20 free fermions in a floor plan of nine rectangles

· · A B C
D E F G ·
H · I · ·

The lettered columns are 3, 2, 1, 1 and 1 wide, and the rows, from the top, 1, 3 and 1 high. Spinless fermions fill the lowest 20 levels λₙ of the continuum −∇² in their union, which has hard walls. Bound each level and the total energy. Is Weyl's two-term formula a bound?

Bounds are rounded outwards (lower ones down, upper ones up). Gaps and percentages come from the printed numbers.

With area 28, the Li–Yau bound on the sum is 2π×20²/28 ≥ 89.75. Cutting the region into rectangles, and freeing each side that isn't entirely wall, lowers every level. A rectangle's levels are π² times the sum of (half-waves/length)² along x and y:

piece | size | hard on | levels/π²
AB | 2×1 | left, top | (1/4)² + (1/2)² = 5/16; (3/4)² + (1/2)² = 13/16; too high: (5/4)² + (1/2)² = 29/16
C | 1×1 | right, bottom, top | too high: (1/2)² + 1 = 5/4
DH | 3×4 | left, bottom, top | (1/6)² + (1/4)² = 13/144; (1/6)² + (1/2)² = 5/18; (1/2)² + (1/4)² = 5/16; (1/2)² + (1/2)² = 1/2; (1/6)² + (3/4)² = 85/144; (5/6)² + (1/4)² = 109/144; (1/2)² + (3/4)² = 13/16; (5/6)² + (1/2)² = 17/18; too high: (1/6)² + 1 = 37/36
E | 2×3 | bottom, top | 0 + (1/3)² = 1/9; (1/2)² + (1/3)² = 13/36; 0 + (2/3)² = 4/9; (1/2)² + (2/3)² = 25/36; 0 + 1 = 1; too high: 1 + (1/3)² = 10/9
FG | 2×3 | right | (1/4)² + 0 = 1/16; (1/4)² + (1/3)² = 25/144; (1/4)² + (2/3)² = 73/144; (3/4)² + 0 = 9/16; (3/4)² + (1/3)² = 97/144; too high: (3/4)² + (2/3)² = 145/144
I | 1×1 | left, right, bottom | too high: 1 + (1/2)² = 5/4

Hard partitions raise every level:

piece | size | levels/π²
ABC | 3×1 | (1/3)² + 1 = 10/9; (2/3)² + 1 = 13/9; too high: 1 + 1 = 2
DH | 3×4 | (1/3)² + (1/4)² = 25/144; (1/3)² + (1/2)² = 13/36; (2/3)² + (1/4)² = 73/144; (1/3)² + (3/4)² = 97/144; (2/3)² + (1/2)² = 25/36; (2/3)² + (3/4)² = 145/144; 1 + (1/4)² = 17/16; (1/3)² + 1 = 10/9; 1 + (1/2)² = 5/4; (2/3)² + 1 = 13/9; too high: 1 + (3/4)² = 25/16
EFG | 4×3 | (1/4)² + (1/3)² = 25/144; (1/2)² + (1/3)² = 13/36; (1/4)² + (2/3)² = 73/144; (3/4)² + (1/3)² = 97/144; (1/2)² + (2/3)² = 25/36; (3/4)² + (2/3)² = 145/144; (1/4)² + 1 = 17/16; 1 + (1/3)² = 10/9; (1/2)² + 1 = 5/4; 1 + (2/3)² = 13/9; too high: (3/4)² + 1 = 25/16
I | 1×1 | too high: 1 + 1 = 2

Crouzeix–Raviart levels μₙ on triangles of diameter at most h give 1/λₙ ≤ 1/μₙ + (0.1893h)² (Liu). This proves λ₂₆ ≥ 14.9, which lets the Lehmann–Goerisch method turn 25 piecewise polynomial Ritz functions into lower bounds. Level by level, there are four lower bounds and two upper ones:

n | ≥ cut | ≥ enclosing 8×5 box | ≥ Liu | ≥ Lehmann | ≤ Ritz | ≤ partitioned
1 | 0.61 | 0.54 | 1.11 | 1.12231 | 1.12232 | 1.72
2 | 0.89 | 1.01 | 1.57 | 1.58435 | 1.58436 | 1.72
3 | 1.09 | 1.73 | 2.54 | 2.55145 | 2.55146 | 3.57
4 | 1.71 | 1.78 | 3.35 | 3.36887 | 3.36889 | 3.57
5 | 2.74 | 2.19 | 3.71 | 3.74549 | 3.74551 | 5.01
6 | 3.08 | 2.86 | 4.11 | 4.14359 | 4.14361 | 5.01
7 | 3.08 | 2.96 | 5.07 | 5.09826 | 5.09828 | 6.65
8 | 3.56 | 3.70 | 5.56 | 5.59915 | 5.59917 | 6.65
9 | 4.38 | 4.04 | 6.19 | 6.23645 | 6.23647 | 6.86
10 | 4.93 | 4.16 | 6.58 | 6.63038 | 6.63040 | 6.86
11 | 5.00 | 4.25 | 6.90 | 6.96109 | 6.96112 | 9.94
12 | 5.55 | 4.94 | 7.89 | 7.97364 | 7.97368 | 9.94
13 | 5.82 | 5.43 | 8.44 | 8.51086 | 8.51089 | 10.49
14 | 6.64 | 5.94 | 9.15 | 9.27846 | 9.27855 | 10.49
15 | 6.85 | 6.02 | 9.64 | 9.75085 | 9.75091 | 10.97
16 | 7.47 | 6.47 | 9.97 | 10.09595 | 10.09602 | 10.97
17 | 8.01 | 6.93 | 10.59 | 10.70766 | 10.70771 | 10.97
18 | 8.01 | 7.13 | 10.85 | 10.97728 | 10.97737 | 12.34
19 | 9.32 | 7.40 | 11.22 | 11.34610 | 11.34619 | 12.34
20 | 9.86 | 7.70 | 11.33 | 11.48388 | 11.48401 | 14.26

Below, bracketing sums the cut and partitioned columns, and the finer Liu row and the last row sum theirs. The other rows are separate runs. Rows with a polynomial degree use Lehmann–Goerisch and Ritz, on meshes that are plain or graded towards the re-entrant corners. Liu's totals are compared with the last upper bound.

method | size | total ≥ | total ≤ | gap/upper | time
bracketing | 6 and 4 pieces | 98 | 161 | 39% | –
Liu, h = 0.53 | 724 edges | 120.9 | – | 12% | 0.1 s
Liu, h = 0.13 | 11968 edges | 135.7 | – | 1.1% | 3.3 s
degree 2 | 221 functions | no bound, as Ritz value 25 is 15.53 | 141.7 | – | 30 ms
degree 3 | 520 functions | 136.0 | 137.6 | 1.2% | 80 ms
degree 3, graded | 1066 functions | 136.87 | 137.30 | 0.31% | 0.2 s
degree 5, graded | 4596 functions | 137.16607 | 137.16692 | 0.00062% | 0.6 s

With perimeter 28, Weyl's (28λ − 28√λ)/(4π) = n − 1/2 gives 1.41, 2.13, 2.79, 3.42, 4.03, 4.62, 5.20, 5.77, 6.33, 6.89, 7.44, 7.99, 8.53, 9.07, 9.61, 10.1, 10.7, 11.2, 11.7, 12.3. It is over 0.6% too high for n = 1, 2, 3, 4, 5, 6, 7, 8, 9, 10, 11, 18, 19 and 20 and over 0.6% too low for n = 14 and 15, so it bounds the levels from neither side. Its total is 141.